A moment hierarchy for spins 1 on a polyhedron of 4 triangles, 4 pentagons and 4 hexagons

All 18 sites have spin s = 1. H = Σ J Sᵢ·Sⱼ over 28 bonds:
J = 1 on the path 1–2–…–18, 1–6, 1–9, 2–6, 3–11, 4–14, 5–7, 8–15, 10–17, 12–18, 13–18, 16–18
It has 3.9×10⁸ states and 8 site symmetries. Enclose its ground-state energy E₀.

Bounds are rounded outwards (lower ones down, upper ones up). Gaps and percentages come from the printed bounds.

Luttinger–Tisza. As a matrix, J + diag(μ) ⪰ 0 for μ = 2.07 on {1,2,5,7,12,13,16,17}, 2.94 on {3,4,8,9,10,11,14,15} and 1.47 on {6,18}. Then H + ½Σ μSᵢ² is a sum of squares, and E₀ ≥ −½Σ μ s(s+1) = −½(8×2.07×2 + 8×2.94×2 + 2×1.47×2) ≥ −43.020. With s² instead, unentangled states have ⟨H⟩ ≥ −21.510.

Or split H into solvable pieces and their symmetry images, and add up the minima. S(A) sums the spins on the sites A:
  0.5 S(1,2,6)² ≥ 0; likewise S(5,6,7)², S(12,13,18)² and S(16,17,18)²
  0.5 S₃·S(2,4) ≥ −0.5×1×(2 + 1) = −1.5 [8 images]
  0.5 S₃·S(2,11) ≥ −0.5×1×(2 + 1) = −1.5 [8 images]
Pairs in several pieces get their full J: 2×0.5 = 1 on 1–9, 3–4, 3–11 (and pairs equivalent by symmetry). Subtract the squares' s(s+1) terms, 6×2 = 12. So E₀ ≥ −8×1.5 − 8×1.5 − 12 = −36. Luttinger–Tisza's optimum would make 0.5 S₃·S(2,11) ≈ −1.97, below its minimum.

Singlets on 1–9, 2–6, 3–11, 4–5, 7–8, 10–17, 12–18, 13–14, 15–16 give E₀ ≤ −9×2 = −18.

Matrix-product states of spin 0 keeping 10, 30, 100 and 300 multiplets (13 s) certify E₀ ≤ −28.205, −28.432, −28.454 and −28.454. From below, minimize ⟨H⟩ over moments that obey ⟨O†O⟩ ≥ 0 for O in a growing span of operators, and two commutator conditions that any ground state meets. Quadratics are Sᵢ·Sⱼ, Sᵢ×Sⱼ and the symmetric traceless tensors SᵢᵃSⱼᵇ (also with i = j). Gaps are relative to the best trial energy, −28.454:
  the identity and the 18 spins, which is Luttinger–Tisza with the best μ (25 moments, <0.1 s): E₀ ≥ −42.968, gap 51%
  + quadratics on the 28 bonds (259 moments, 0.1 s): E₀ ≥ −29.943, gap 5.2%
  + quadratics on 76 pairs within distance 2 (996 moments, 2 s): E₀ ≥ −29.493, gap 3.7%
  + quadratics on all 153 pairs (1572 moments, 7 s): E₀ ≥ −29.219, gap 2.7%
  + ⟨[H, Sᵢ·Sⱼ×Sₖ]⟩ = 0 (1572 moments, 10 s): E₀ ≥ −29.192, gap 2.6%
  + ⟨[O†, [H, O]]⟩ ≥ 0 (1572 moments, 18 s): E₀ ≥ −29.016, gap 2.0%
  + Sᵢ(Sⱼ·Sₖ) and Sᵢ·Sⱼ×Sₖ on connected sites (4529 moments, 55 s): E₀ ≥ −28.624, gap 0.60%
So −1.5903 ≤ E₀/18 ≤ −1.5807. Entanglement gains at least −21.51 + 28.454 = 6.944, and the enclosure's width, 0.17, is 2.4% of that.

The quadratics gain 13.749 in reaching −29.219. That bound falls to −30.231 (7% of the gain lost) without Sᵢ·Sⱼ, falls to −34.657 (40% of the gain lost) without Sᵢ×Sⱼ and falls to −29.285 (under 1% of the gain lost) without the tensors.

Uncertified mean ⟨Sᵢ·Sⱼ⟩ in the last relaxation (trial state in brackets), for 60 of the 153 pairs:
  distance 1: −0.983 (−0.988) on 4 pairs like 1–2, −0.620 (−0.606) on 8 pairs like 1–6, −1.279 (−1.270) on 8 pairs like 1–9, −1.171 (−1.176) on 4 pairs like 3–4, −1.204 (−1.198) on 4 pairs like 3–11
  distance 2: 0.737 (0.751) on 8 pairs like 1–3, 0.790 (0.808) on 4 pairs like 1–5
  distance 3: −0.761 (−0.781) on 8 pairs like 1–4
  distance 4: 0.547 (0.597) on 8 pairs like 1–12
  distance 5: −0.632 (−0.639) on 4 pairs like 1–13
The pieces' gap of 27% arises as the trial state's unrounded correlations give 0.5 S(1,2,6)² ≈ 0.80 against 0, 0.5 S₃·S(2,4) ≈ −1.22 against −1.5 and 0.5 S₃·S(2,11) ≈ −1.23 against −1.5.

With ⟨H⟩ at most the trial energy, quadratics and commutators certify that in any ground state ⟨Sᵢ·Sⱼ⟩, averaged over the 8 pairs like 1–6, is in [−0.828, −0.41], out of [−2, 1]. Likewise S(S+1) ≤ 4.4, so the total spin is at most 1.